A one-dimensional cluster ABC with contact forces

The real line holds one particle A of mass 1, one particle B of mass 2 and one particle C of mass 2. H = Σpᵢ²/2mᵢ + Σgᵢⱼδ(xᵢ − xⱼ) over three pairs (ħ = 1), where g(AB) = −1, g(AC) = 0 and g(BC) = −4. Is ABC stable, and where is the bottom E of its spectrum?

Decimal bounds, including those on the margin of stability, are rounded outwards (lower ones down, upper ones up). Percentages come from the printed bounds.

A pair of reduced mass μ has the cusp exp(−κ|x|), with κ = −μg: κ(AB) = 1 × 2/3 = 2/3, κ(AC) = 0 × 2/3 = 0 and κ(BC) = 4 × 1 = 4. So AB is bound at −½ × 2/3 × 1 = −1/3 and BC is bound at −½ × 4 × 4 = −8.

Hall–Post: the internal kinetic energy is the sum of the pairs' relative ones with weights (mᵢ + mⱼ)/5, and each weight divides that pair's energy. That gives E ≥ −(1/3)/(3/5) − 8/(4/5) = −95/9 ≥ −10.5556.

Barta: E is at least the least Hψ/ψ of any positive ψ. The product ψ of the three cusps cancels every δ, and decays in each gap at the rate a = Σκ of the pairs spanning it. With vᵢ = −∂ᵢ ln ψ/mᵢ, the three orderings up to reflection have
ordering | a | v | Hψ/ψ = −Σ½mv² | probability
ABC | 2/3, 4 | −2/3, −5/3, 2 | −2/9 − 25/9 − 4 = −7 | 1/2
ACB | 2/3, 14/3 | −2/3, −2, 7/3 | −2/9 − 4 − 49/9 = −29/3 | 3/7
BAC | 14/3, 4 | −7/3, 2/3, 2 | −49/9 − 2/9 − 4 = −29/3 | 1/14
The least value, in ACB and BAC, proves E ≥ −29/3 ≥ −9.6667. The probabilities go as 1/Πa, and averaging gives E ≤ −25/3 ≤ −8.3333.

The v need not be a gradient. Squaring ∂ᵢ + mᵢvᵢ proves E ≥ −max Σ½mv² whenever the separation speeds of two neighbours, before and after their exchange, add up to at least −2g: 2 for AB, 0 for AC and 8 for BC. The optimum rounds to this, with v reversed and negated in mirror images.
ordering | v | Σ½mv²
ABC | −0.86, −1.77, 2.21 | 8.3868
ACB | −0.72, −1.83, 2.19 | 8.4042
BAC | −2.19, 0.72, 1.83 | 8.4042
In ACB, for instance, AC has −1.11 + 1.11 = 0 with CAB and CB has 4.02 + 3.98 = 8 with ABC. Hence E ≥ −8.4042.

For an upper bound, let the rate in a gap depend freely on the two groups that it separates: a = 0.77 for A–BC, 4.5 for B–AC and 4.2 for C–AB.
ordering | probability | v | Σ½mv² | contacts Σga
ABC | 0.4752 | −0.77, −1.715, 2.1 | 7.648 | −0.77 − 16.8 = −17.57
ACB | 0.4435 | −0.77, −1.865, 2.25 | 8.837 | −18
BAC | 0.0813 | −2.25, 0.3, 2.1 | 9.518 | −4.5
The unrounded entries give E ≤ −8.3707, and sums of 3, 8 and 24 such functions give −8.3769, −8.3812 and −8.3817 (0.49 s).

Against E ≤ −8.3817, relative gaps are 26% for Hall–Post, 15% for Barta and 0.17% for the unrounded v, whose bound is −8.3963 (8 ms). Uncertified, the optimum's multipliers (and the trial state) give probability 0.453 (0.464) to ABC, 0.457 (0.452) to ACB and 0.090 (0.084) to BAC, while ⟨δ⟩ is 0.79 (0.75) for AB, 0.66 (0.67) for AC and 4.00 (4.00) for BC.

Thresholds are −8 for A + BC, −1/3 for C + AB and 0 for B + AC. So ABC is stable, by at least 0.3817 and at most 0.3963, against A + BC.